Zero-range trimers of one atom each of ¹³³Cs, ⁸⁸Sr and ⁷Li

One atom each of ¹³³Cs, ⁸⁸Sr and ⁷Li are at rest in the continuum, with orbital angular momentum L = 0. Units are such that ħ²/2m = 1/19, 7/88 and 1. The ¹³³Cs–⁷Li and ⁸⁸Sr–⁷Li pairs alone have zero-range s-wave forces, which act only while the third particle's wave number q is below Λ = 1. The scattering length is a₁ = −20, −100, −3000, ∞, 5000, 100 or 40 for the first, with a₂ = −10. Enclose the trimers' energies E = −B.

Bounds and ranges are rounded outwards (lower ends down, upper ends up), with λ and each entry of Schur's maximum rounded up. Percentage excesses come from the printed bounds.

Counting levels. Below the dimer threshold, the number of levels under −B equals the number of eigenvalues above 1 of the Skorniakov–Ter-Martirosian kernel K(q, q′) on 0 < q < Λ (Birman–Schwinger). With k = ħ²/2m, a pair ij and its spectator l have kinetic energy κp² + νq², where κ = kᵢ + kⱼ and ν = kₗ + kᵢkⱼ/κ, and d(q) is the pair's inverse scattering amplitude. Passing a particle k from a pair κ to a pair κ′ contributes w/(π sin φ) times the Legendre function Q₀(z) = artanh(1/z), where sin φ = k/√(κκ′) and w counts the exchanges:
¹³³Cs–⁷Li has κ = 20/19 and ν ≈ 0.1295, so d₁(q) = √(0.1231q² + (19/20)B) − 1/a₁;
⁸⁸Sr–⁷Li has κ = 95/88 and ν = 12/95, so d₂(q) = √(0.1170q² + (88/95)B) − 1/a₂;
w = 1 and sin φ ≈ 0.9381 give K₁₂ ≈ 0.3393 Q₀[((95/88)q² + (20/19)q′² + B)/(2qq′)]/√(d₁(q) d₂(q′)).
K is symmetric, and its other blocks vanish. These decimals are rounded, and everything is calculated from the unrounded κ, ν and sin φ.

Scale invariance. At B = 1/a = 0 and without the cut-off, each block multiplies q^(is − 1/2) by 2w sinh(φs)/[s sin 2φ cosh(πs/2)], with q measured in units of √κ. At s = 0 these form the matrix [0, 3.7452; 3.7452, 0], whose top eigenvalue is at most λ = 3.746. It falls to 1 at s₀ ∈ [1.66766, 1.66767], so when every a is infinite there is an Efimov tower, with energy ratios tending to exp(2π/s₀) ≈ 43.28. Since Q₀ is positive and falls as B grows, Schur's test rules out levels below −B if d(q) ≥ λq√(ν/κ) for all q < Λ. Take a₁ = ∞. The worst q is Λ, so B ≤ max of κ(λΛ√(ν/κ) + 1/a)² − νΛ², that is of 1.69 and 1.39.

Sharper tests. A trace of K² or K⁴ below 1 also excludes levels. For two-sided bounds, K is interpolated at n Gauss points on each of about 8 panels (more at shallower depths). Analyticity bounds the error in the Hilbert–Schmidt norm by a δ ∝ 3⁻ⁿ, and no eigenvalue moves by more. For the lowest level:
test | B ≥ | B ≤ | its excess over the best lower bound | time
Schur's test | – | 1.69 | 5460% | <0.01 s
tr K² < 1 | – | 0.0782 | 157% | 0.1 s
tr K⁴ < 1 | – | 0.0503 | 65% | 0.1 s
n = 7, δ ≈ 0.14 | 0.0079 | 0.055 | 81% | 0.3 s
n = 10, δ ≈ 0.0053 | 0.0297 | 0.0311 | 2.3% | 0.2 s
n = 14, δ ≈ 6.6×10⁻⁵ | 0.030387 | 0.030405 | 0.029% | 0.2 s
n = 19, δ ≈ 2.7×10⁻⁷ | 0.03039615 | 0.03039628 | 0.00043% | 0.3 s
At that level K's largest eigenvalues in size are about 1.000, −1.000, 0.226, −0.226 and 0.070; all but the 1 are slack in the traces. As the depth below threshold shrinks, the three highest eigenvalues rise (uncertified; the trace runs over all, unrounded):
depth | first | second | third | tr K²
3 | 0.0314 | 0.00026 | 3.3×10⁻⁶ | 0.001968
0.3 | 0.3105 | 0.0265 | 0.00337 | 0.1943
0.03 | 1.004 | 0.2281 | 0.0706 | 2.132
0.003 | 1.540 | 0.5379 | 0.2277 | 5.456
0.0003 | 1.751 | 0.7567 | 0.3735 | 7.691
3×10⁻⁶ | 1.819 | 0.8888 | 0.5056 | 9.079
3×10⁻⁸ | 1.821 | 0.8971 | 0.5218 | 9.253

The spectrum, with n = 19 (14 for the last column) and up to five levels. Depths are measured from the threshold.
a₁ | threshold B | depths of the levels | any other is shallower than
−20 | 0 | [0.02159, 0.02160] | 1×10⁻¹⁰
−100 | 0 | [0.02849, 0.02850] | 1×10⁻¹⁰
−3000 | 0 | [0.03033, 0.03034] | 1×10⁻¹⁰
∞ | 0 | [0.03039, 0.03040] | 1×10⁻¹⁰
5000 | 4.211×10⁻⁸ | [0.03043, 0.03044] | 1×10⁻¹⁰
100 | 0.0001053 | [0.03226, 0.03227]; [2.195×10⁻⁵, 2.196×10⁻⁵] | 1×10⁻⁸
40 | 0.0006579 | [0.03482, 0.03483]; [5.571×10⁻⁵, 5.573×10⁻⁵] | 7×10⁻⁸
At a₁ = −20, −100 and −3000 the trimer is Borromean, as no pair binds.